¹¹⁸Sn in the d5/2–g7/2–s1/2–d3/2–h11/2 shell model with a Gaussian force

¹¹⁸Sn is modelled as 18 neutrons outside an inert ¹⁰⁰Sn core, in the finite basis of the orbits 1d5/2, 0g7/2, 2s1/2, 1d3/2 and 0h11/2 at ε = 0, 0.2, 2.4, 2.6 and 3 MeV. They interact only through the force v exp(−r₁₂²/b²), for oscillator orbitals of length b, with v = −30 MeV in spin singlets and 6 MeV in triplets. Bound the ground-state energy E, the lowest of 2.5×10⁷ levels.

Bounds are rounded outwards (lower ones down, upper ones up). Gaps come from the printed numbers, and each set of other percentages is rounded to sum to 100%, counting any unlisted rest.

Some diagonal elements of the interaction V, in MeV:
s1/2–s1/2, J = 0: −1.53
s1/2–d3/2, J = 1, 2: 0.18, −0.53
s1/2–h11/2, J = 5, 6: −0.41, 0.13
d3/2–d3/2, J = 0, 2: −0.85, −0.22
d3/2–h11/2, J = 4…7: 0.17, −0.05, −0.01, −0.53
h11/2–h11/2, J = 0, 2, 4, 6, 8, 10: −1.27, −0.63, −0.30, −0.16, −0.08, −0.04
Between J = 0 pairs in d5/2, g7/2, s1/2, d3/2, h11/2, V ≈ [−1.39, −0.51, −0.60, −1.33, −0.54; −0.51, −1.10, −0.21, −0.35, −1.45; −0.60, −0.21, −1.53, −0.49, −0.26; −1.33, −0.35, −0.49, −0.85, −0.51; −0.54, −1.45, −0.26, −0.51, −1.27].

Average over all determinants of (d5/2)⁶ (g7/2)⁸ (s1/2)² (d3/2)². Pair counts times means of the unrounded V are 15·(−0.3401) for d5/2–d5/2, 48·(−0.1613) for d5/2–g7/2, 12·(−0.2634) for d5/2–s1/2, 12·(−0.3625) for d5/2–d3/2, 28·(−0.2128) for g7/2–g7/2, 16·(−0.1293) for g7/2–s1/2, 16·(−0.1372) for g7/2–d3/2, 1·(−1.5332) for s1/2–s1/2, 4·(−0.2634) for s1/2–d3/2 and 1·(−0.3252) for d3/2–d3/2. With Σε = 11.6, this centroid gives E ≤ −21.88.

H is the sum over 153 pairs of V + (ε₁ + ε₂)/17, whose lowest eigenvalues are at least −3.626 (J = 0⁺), −2.304 (J = 2⁺), −1.614 (J = 0⁺), −1.519 (J = 4⁺) and −1.116 (J = 9⁻). So E ≥ 153·(−3.626) ≥ −554.78. By Yang's bound one pair state holds at most 18·16/(2·32) = 9/2 pairs, so filling the multiplets gives E ≥ (9/2)·(−3.626) + (45/2)·(−2.304) + (9/2)·(−1.614) + (81/2)·(−1.519) + 81·(−1.116) ≥ −227.34.

Minimizing ⟨H⟩ over two-body density matrices that obey necessary conditions gives a lower bound. Coupled to good angular momentum, the matrix has 160 entries. D, Q and G require ⟨O†O⟩ ≥ 0 for O = aa, a†a† and a†a, and T1 and T2 require ⟨O†O + OO†⟩ ≥ 0 for a†a†a† and a†a†a, in blocks labelled by the rank and parity of O. Where a row's optimum clearly violates a block not yet imposed, one is named.
conditions | blocks, largest size | E ≥ | gap | violated eigenvalue | time
D | 17, 9 | −554.72 | 18795% | G(1⁺): −15 | 30 ms
DQ | 34, 9 | −322.48 | 10560% | G(1⁺): −6.0 | 60 ms
DG | 37, 14 | −26.54 | 65% | Q(0⁺): −0.32 | 0.1 s
DQG | 54, 14 | −26.13 | 51% | T2(5/2⁺): −0.082 | 0.1 s
+T1 | 81, 37 | −25.87 | 41% | T2(13/2⁻): −0.035 | 1 s
+T2 | 112, 118 | −25.32 | 22% | – | 14 s
From above, Hartree–Fock (0.1 s) gives −22.28 and seniority 0 (105 states, 0.1 s) gives −24.70. So −25.32 ≤ E ≤ −24.70 MeV, with the lower bound from the +T2 row, whose own certificate isn't printed. Gaps to that upper bound are shares of 2.82 MeV, the trial state's gain below the centroid, and include that state's own error.

In the trial state, the DQG certificate's squares make up its gap of 1.43 MeV (G 62%, Q 25%, D 13%). Of its 20 G blocks, these matter most. Listed, from unrounded values, are the lowest eigenvalue at the DQ optimum, the MeV lost if the block is dropped, its squares' value in the trial state, and the main transitions in its leading square.
block | eigenvalue | loss | value | transitions
(1⁺) | −6.00 | 27 | 0.01 | 26% h11/2→h11/2, 24% d5/2→d5/2, 23% d3/2→d5/2
(2⁻) | −4.77 | 3.2 | 0.27 | 91% h11/2→g7/2, 9% g7/2→h11/2
(3⁺) | −6.00 | 1.4 | 0.01 | 43% h11/2→h11/2, 22% d5/2→d5/2, 21% s1/2→d5/2
(4⁻) | −5.42 | 0.77 | 0.16 | 39% h11/2→d3/2, 39% h11/2→g7/2, 13% h11/2→d5/2
(3⁻) | −5.42 | 0.64 | 0.13 | 47% h11/2→d5/2, 47% h11/2→g7/2
(5⁻) | −5.42 | 0.16 | 0.06 | 35% h11/2→g7/2, 24% h11/2→s1/2, 23% h11/2→d3/2
(2⁺) | −6.00 | 0.16 | 0.12 | 33% d3/2→d5/2, 17% s1/2→d5/2, 12% g7/2→d5/2
(5⁺) | −6.00 | 0.11 | 0.01 | 71% h11/2→h11/2, 15% d5/2→d5/2, 10% g7/2→g7/2

The orbits' occupations (uncertified), and the number of pairs in the fullest J = 0 state, with I the total spin:
optimum | d5/2 | g7/2 | s1/2 | d3/2 | h11/2 | pairs | ⟨I²⟩
DQ | 3.00 | 4.91 | 1.00 | 2.00 | 7.09 | 91.11 | −3104.1
DQG | 5.70 | 7.39 | 1.44 | 2.52 | 0.95 | 1.78 | 0.0
+T1 | 5.71 | 7.38 | 1.42 | 2.42 | 1.07 | 2.05 | 0.0
+T2 | 5.74 | 7.45 | 1.40 | 2.45 | 0.96 | 2.00 | 2.3
Hartree–Fock | 5.93 | 7.96 | 1.56 | 2.55 | 0 | 0.99 | 5.0
seniority 0 | 5.71 | 7.33 | 1.35 | 2.36 | 1.26 | 2.40 | 0

With ⟨H⟩ ≤ −24.69 (just above the upper bound) added, the last rung proves that the lowest state has, on average, 5.13 to 5.99 nucleons in d5/2, 6.44 to 7.93 in g7/2, 0.29 to 2.00 in s1/2, 1.24 to 3.58 in d3/2 and 0.17 to 2.50 in h11/2. So g7/2 holds at least 0.07 fewer than the 8 of simple filling.